Ising model on the breathing square lattice, with J₁, J₂, J₃, J₅ and h

The infinite breathing square lattice has sites (0,0), (3,0), (0,3), (3,3), repeated with periods (7,0) and (0,7), with metric R² = x² + y². Each site has a spin σ = ±1, and H = Σ J σᵢσⱼ − Σ h σᵢ, counting each pair once, with couplings labelled by symmetry class.

class | R² | example | pairs per site
1 | 9 | (0,0) to (3,0) | 1
2 | 16 | (−4,0) to (0,0) | 1
3 | 18 | (0,0) to (3,3) | 1/2
5 | 32 | (−4,−4) to (0,0) | 1/2

Bound the ground-state energy per site, E₀, for (J₁, J₂, J₃, J₅, h) = (−4, 1, 2, 1, 2), (8, −2, 6, 5, 22), (−10, 7, 3, −1, 9) and (−4, 1, −1, 2, 1).

With spatial averages M = ⟨σ⟩ and C = ⟨σᵢσⱼ⟩, the energy per site is E = J₁C₁ + J₂C₂ + (1/2)J₃C₃ + (1/2)J₅C₅ − hM. An inequality that holds in every state of a small cluster can be averaged over all the cluster's symmetry images. That makes it a linear constraint on these moments in any configuration, periodic or not. Below, a, b, c, … are the values on a cluster's sites, in order, and brackets give the classes of their pairs. Each step adds a constraint that the last optimum violates, and minimizes E again. The steps were picked from a wider search, with the final certificate known.

For (−4, 1, 2, 1, 2), E = −2M − 4C₁ + C₂ + C₃ + (1/2)C₅. Term by term, E ≥ −17/2 at the moments (M, C₁, C₂, C₃, C₅) = (1, 1, −1, −1, −1).
On the pair a (−4,0), b (0,0) [in class 2], L₁ = ⟨(1−a)(1−b)⟩ = 1 − 2M + C₂ ≥ 0. It was −2 at the last optimum; now linear programming gives E ≥ −13/2 at (1, 1, 1, −1, −1).
On (−4,−4), (0,0) [in class 5], L₂ = ⟨(1−a)(1−b)⟩ = 1 − 2M + C₅ ≥ 0. It was −2, but (0, 1, −1, −1, −1) still reaches −13/2.
On the right triangle a (0,0), b (3,0), c (0,3) [ab, ac in class 1; bc in 3], ⟨(b+c−a)²⟩ = 3 − 4C₁ + 2C₃ ≥ 1, as the sum is odd, so L₃ = 1 − 2C₁ + C₃ ≥ 0. It was −2; now E ≥ −9/2 at (0, 1, −1, 1, −1).
On (0,−4), (−4,0), (0,0) [ac, bc in 2; ab in 5], (a+b+c)² ≥ 1 gives L₄ = 1 + 2C₂ + C₅ ≥ 0. It was −2; now E ≥ −25/6 at (1/3, 1, −1/3, 1, −1/3).
On the square a (−4,−4), b (0,−4), c (−4,0), d (0,0) [ab, ac, bd, cd in 2; ad, bc in 5], ⟨(a+b+c+d−1)²⟩ = 5 − 8M + 8C₂ + 4C₅ ≥ 1, so L₅ = 1 − 2M + 2C₂ + C₅ ≥ 0. It was −2/3; now E ≥ −4 at (1/2, 1, 0, 1, 0).
The certificate is E + 4 = (1/2)L₁ + (1/4)L₂ + L₃ + (1/4)L₅ + 2(1 − C₁), in which no term is negative. From above, a search of periodic cells suggests σ = −1 only at (0,0), (3,0), (0,3), (3,3), with periods (14,0), (0,14) (16-site cell). Per cell 0 of 16, 8 of 16, 0 of 8 and 4 of 8 pairs are antiparallel, which matches the optimum, so E₀ = −4.
Relative to the ordering energy (a uniformly random configuration’s energy minus this one’s), 4, the gap went 113%, 63%, 63%, 13%, 4.2%, 0, and dropping one constraint reopens it to 13% (L₁), 13% (L₂), 50% (L₃) or 4.2% (L₅). For general couplings the multipliers are (h − J₅)/2 on L₁, (J₅ + h − 2J₂)/4 on L₂, J₃/2 on L₃, (2J₂ + J₅ − h)/4 on L₅ and −J₁ − J₃ on (1 − C₁). Varying h alone, the proof holds for 1 ≤ h ≤ 3. Below 1 the structure is beaten by σ = −1 only where x + y ≡ 0, 3, 6 mod 14 (8-site cell), with moments (0, 1, −1, 1, 1). Above 3 it is beaten by σ = +1 everywhere, with moments (1, 1, 1, 1, 1).

For (8, −2, 6, 5, 22), E = −22M + 8C₁ − 2C₂ + 3C₃ + (5/2)C₅. With L₁ to L₅, E ≥ −65/2 at (1, −1, 1, −1, 1).
On (0,0), (3,0) [in class 1], L₆ = ⟨(1−a)(1−b)⟩ = 1 − 2M + C₁ ≥ 0. It was −2; now E ≥ −16 at (1/2, 0, 1, −1, 0).
On (0,0), (3,3) [in class 3], L₇ = ⟨(1−a)(1−b)⟩ = 1 − 2M + C₃ ≥ 0. It was −1; now E ≥ −31/2 at (0, −1, 1, −1, −1).
On the sites of L₄, (a+b−c)² ≥ 1 gives L₈ = 1 − 2C₂ + C₅ ≥ 0. It was −2; now E ≥ −27/2 at (0, −1, 0, −1, −1).
On the sites of L₃, (a+b+c)² ≥ 1 gives L₉ = 1 + 2C₁ + C₃ ≥ 0. It was −2; now E ≥ −25/2 at (1/3, −1/3, 1/3, −1/3, −1/3).
On the square a (0,0), b (3,0), c (0,3), d (3,3) [ab, ac, bd, cd in 1; ad, bc in 3], ⟨(a+b+c+d−1)²⟩ = 5 − 8M + 8C₁ + 4C₃ ≥ 1, so L₁₀ = 1 − 2M + 2C₁ + C₃ ≥ 0. It was −2/3; now E ≥ −12 at (1/2, 0, 1/2, 0, 0).
The certificate is E + 12 = (3/2)L₂ + (13/2)L₆ + (9/4)L₇ + L₈ + (3/4)L₁₀. Take σ = −1 only where 3x + y ≡ 0, 2 mod 14 (8-site cell). Per cell 4 of 8, 2 of 8, 2 of 4 and 2 of 4 pairs are antiparallel, which matches the optimum, so E₀ = −12.
Relative to the ordering energy, 12, the gap went 171%, 33%, 29%, 13%, 4.2%, 0, and dropping one constraint reopens it to 6.3% (L₂), 54% (L₆), 13% (L₇), 8.3% (L₈) or 4.2% (L₁₀). The simpler choice of σ = −1 only where x − y ≡ 3 mod 7 (4-site cell) has moments (1/2, 0, 0, 0, 0), so the certificate's nonzero term is L₈ = 1, and it lies 1 above the lower bound.

For (−10, 7, 3, −1, 9), E = −9M − 10C₁ + 7C₂ + (3/2)C₃ − (1/2)C₅. With L₁ to L₁₀, E ≥ −16 at (0, 1, −1, 1, 1).
The certificate is E + 16 = (9/2)L₁ + (3/2)L₃ + 7(1 − C₁) + (5/2)(1 + C₂) + (1/2)(1 − C₅). Take σ = −1 only where x + y ≡ 0, 3, 6 mod 14 (8-site cell). Per cell 0 of 8, 8 of 8, 0 of 4 and 0 of 4 pairs are antiparallel, which matches the optimum, so E₀ = −16.
Relative to the ordering energy, 16, dropping one constraint reopens the gap to 13% (L₁) or 19% (L₃). For general couplings the multipliers are h/2 on L₁, J₃/2 on L₃, −J₁ − J₃ on (1 − C₁), (2J₂ − h)/2 on (1 + C₂) and −J₅/2 on (1 − C₅). Varying h alone, the proof holds for 0 ≤ h ≤ 14. Above 14 the structure is beaten by σ = +1 everywhere, with moments (1, 1, 1, 1, 1).

For (−4, 1, −1, 2, 1), E = −M − 4C₁ + C₂ − (1/2)C₃ + C₅. With L₁ to L₁₀, E ≥ −11/2 at (0, 1, 0, 1, −1).
The certificate is E + 11/2 = (1/2)L₅ + 4(1 − C₁) + (1/2)(1 − C₃) + (1/2)(1 + C₅). Take σ = −1 only where y ≡ 0, 3 mod 14 (8-site cell). Per cell 0 of 8, 4 of 8, 0 of 4 and 4 of 4 pairs are antiparallel, which matches the optimum, so E₀ = −11/2.
For general couplings the multipliers are (h − J₂)/2 on L₂, J₂/2 on L₅, −J₁ on (1 − C₁), −J₃/2 on (1 − C₃) and (J₅ − h)/2 on (1 + C₅). Varying h alone, the proof holds for 1 ≤ h ≤ 2. Above 2 the structure is beaten by σ = −1 only at (0,0), (3,0), (0,3), (3,3), with periods (14,0), (0,14) (16-site cell), with moments (1/2, 1, 0, 1, 0).

The searches whose results were kept took 0.4 s.